Grand potential of free fermions on the bilayer honeycomb lattice at T = 1

The infinite bilayer honeycomb lattice has sites A, B, C and D in each cell (r₁,r₂). The bonds are A–B, A–C, A–C(−1,0), A–C(0,−1), B–D, B–D(−1,0), B–D(0,−1), C–D and their translates, where a bare letter means cell 0. Spinless fermions hop with the one-particle matrix h, whose elements are −1 on every bond, with site energies 2 on A and 0 on B, C, D measured from the chemical potential. With Boltzmann's constant 1, bound W = 1/4 − T ln 2 − Ω, where Ω is the grand potential per site.

Bounds are rounded outwards (lower ones down, upper ones up), and the gaps between them come from the printed numbers.

Over h's eigenvalues ε, Ω = ⟨ε⟩/2 − T⟨ln 2cosh(ε/2T)⟩. So W is the mean of g(x) = ln cosh((1/2)√x) over the spectrum of x = h². As a sum of T ln(1 + x/ν²) over Matsubara frequencies ν, g has derivatives of alternating sign. The absolute entries of h map the site weights (4, 2, 3, 2) to (19, 10, 14, 9), at most 5 times as much, so x ≤ 25.

Summing the squares in a row of hᵏ gives the diagonal of h²ᵏ.
At A, h²: 2² + 4×1² = 8; h⁴: 8² + 7×2² + 6×1² = 98; h⁶: 24² + 14² + 3×12² + 9×4² + 6×3² + 3×2² + 6×1² = 1420; h⁸: 98² + 4×36² + 3×32² + 6×26² + 12×8² + 12×4² + 6×2² + 6×1² = 22906.
At B, h²: 4×1² = 4; h⁴: 4² + 4×2² + 6×1² = 38; h⁶: 14² + 3×8² + 6×3² + 7×2² + 6×1² = 476; h⁸: 38² + 36² + 3×28² + 6×14² + 9×8² + 9×4² + 6×2² + 6×1² = 7018.
At C, h²: 4×1² = 4; h⁴: 4² + 6×2² + 6×1² = 46; h⁶: 3×12² + 10² + 6² + 6×3² + 12×2² + 6×1² = 676; h⁸: 46² + 3×36² + 3×28² + 6×18² + 12² + 6×8² + 18×4² + 6×2² + 6×1² = 11146.
At D, h²: 4×1² = 4; h⁴: 4² + 3×2² + 6×1² = 34; h⁶: 10² + 3×8² + 3×4² + 6×3² + 3×2² + 6×1² = 412; h⁸: 34² + 3×32² + 6×14² + 12² + 3×8² + 15×4² + 6×2² + 6×1² = 6010.

For k = 0, 1, …, the moments mₖ = ⟨xᵏ⟩ begin 1, 5, 54, 746, 11770, 202010, 3667176, 69178856. The means of (25 − x)xᵏ begin 20, 71, 604, 6880, 92240, 1383074.

A Gauss, Radau or Lobatto rule replaces the spectrum by a few weighted nodes with the same moments up to order K, fixing none, one or both ends of x's range as nodes. The others are the roots of a polynomial that is orthogonal under the weight which vanishes at those ends. The rule integrates a Hermite interpolant of g, whose remainder has one sign, so rules with a node at 0 give lower bounds and the others upper bounds.
K = 1: Lobatto gives (4/5) g(0) + (1/5) g(25), so W ≥ 0.362.
   Gauss gives g(5), so W ≤ 0.527.
K = 2: Radau gives (29/54) g(0) + (25/54) g(54/5), so W ≥ 0.456.
   Radau gives (400/429) g(71/20) + (29/429) g(25) ≈ 0.364 + 0.123, so W ≤ 0.487.
K = 3: Lobatto gives 0.466159 g(0) + 0.506036 g(604/71) + 0.0278053 g(25) ≈ 0 + 0.4139 + 0.0504, so W ≥ 0.4643.
   Gauss, from the roots of 29x² − 476x + 814, gives 0.7558 g(1.939) + 0.2442 g(14.47) ≈ 0.1701 + 0.3006, so W ≤ 0.4707.
K = 4: Radau, from the roots of 407x² − 9283x + 39532, gives 0.3818 g(0) + 0.48767 g(5.6661) + 0.1305 g(17.14) ≈ 0 + 0.2855 + 0.1817, so W ≥ 0.4672.
   Radau, from the roots of 7039x² − 94716x + 123664, gives 0.6815 g(1.465) + 0.30451 g(11.991) + 0.01401 g(25) ≈ 0.1179 + 0.3256 + 0.0254, so W ≤ 0.4689.
K = 5: Lobatto, from the roots of 7729x² − 149595x + 523660, gives 0.3453 g(0) + 0.46624 g(4.5881) + 0.180897 g(14.7669) + 0.007582 g(25) ≈ 0 + 0.22793 + 0.22602 + 0.01375, so W ≥ 0.46770.
   Gauss, from the roots of 15095x³ − 431507x² + 2897708x − 2448032, gives 0.58288 g(0.98405) + 0.339850 g(8.73493) + 0.0772692 g(18.8671) ≈ 0.068938 + 0.283891 + 0.115253, so W ≤ 0.46809.

Gaps are relative to the last row's midpoint, W ≈ 0.468, and K = 9 is skipped.
K | W ≥ | W ≤ | gap/W
6 | 0.467898 | 0.467991 | 0.020%
7 | 0.467922 | 0.467946 | 0.0051%
8 | 0.4679330 | 0.4679392 | 0.0013%
10 | 0.46793526 | 0.46793569 | 9.2×10⁻⁵%
These rules and 20 exact moments took 0.1 s. The high-temperature series begins 5/8 − 9/32 + 373/1440 − 20009/64512 ≈ 0.2926. At K = 8, knowing only x ≤ 50 gives W ≤ 0.4679420, and having no ceiling W ≤ 0.4679454, which multiply the gap by 1.5 and 2.0.

Now reverse the hopping's sign on the A–B and A–C(−1,0) bonds.
At A, h²: 2² + 4×1² = 8; h⁴: 8² + 5×2² + 6×1² = 90; h⁶: 24² + 12² + 3×10² + 7×4² + 3×2² + 12×1² = 1156.
At B, h²: 4×1² = 4; h⁴: 4² + 2×2² + 6×1² = 30; h⁶: 10² + 8² + 2×6² + 7×2² + 12×1² = 276.
At C, h²: 4×1² = 4; h⁴: 4² + 4×2² + 6×1² = 38; h⁶: 12² + 2×10² + 2×6² + 12×2² + 12×1² = 476.
At D, h²: 4×1² = 4; h⁴: 4² + 2² + 6×1² = 26; h⁶: 8² + 3×6² + 4² + 3×2² + 12×1² = 212.
The moments become 1, 5, 46, 530, 6938, 98730, …, first differing at m₂. With the same K for both models, it takes K = 3 to prove that this lowers Ω, by W ≥ 0.4784 against the old bound, W ≤ 0.4707.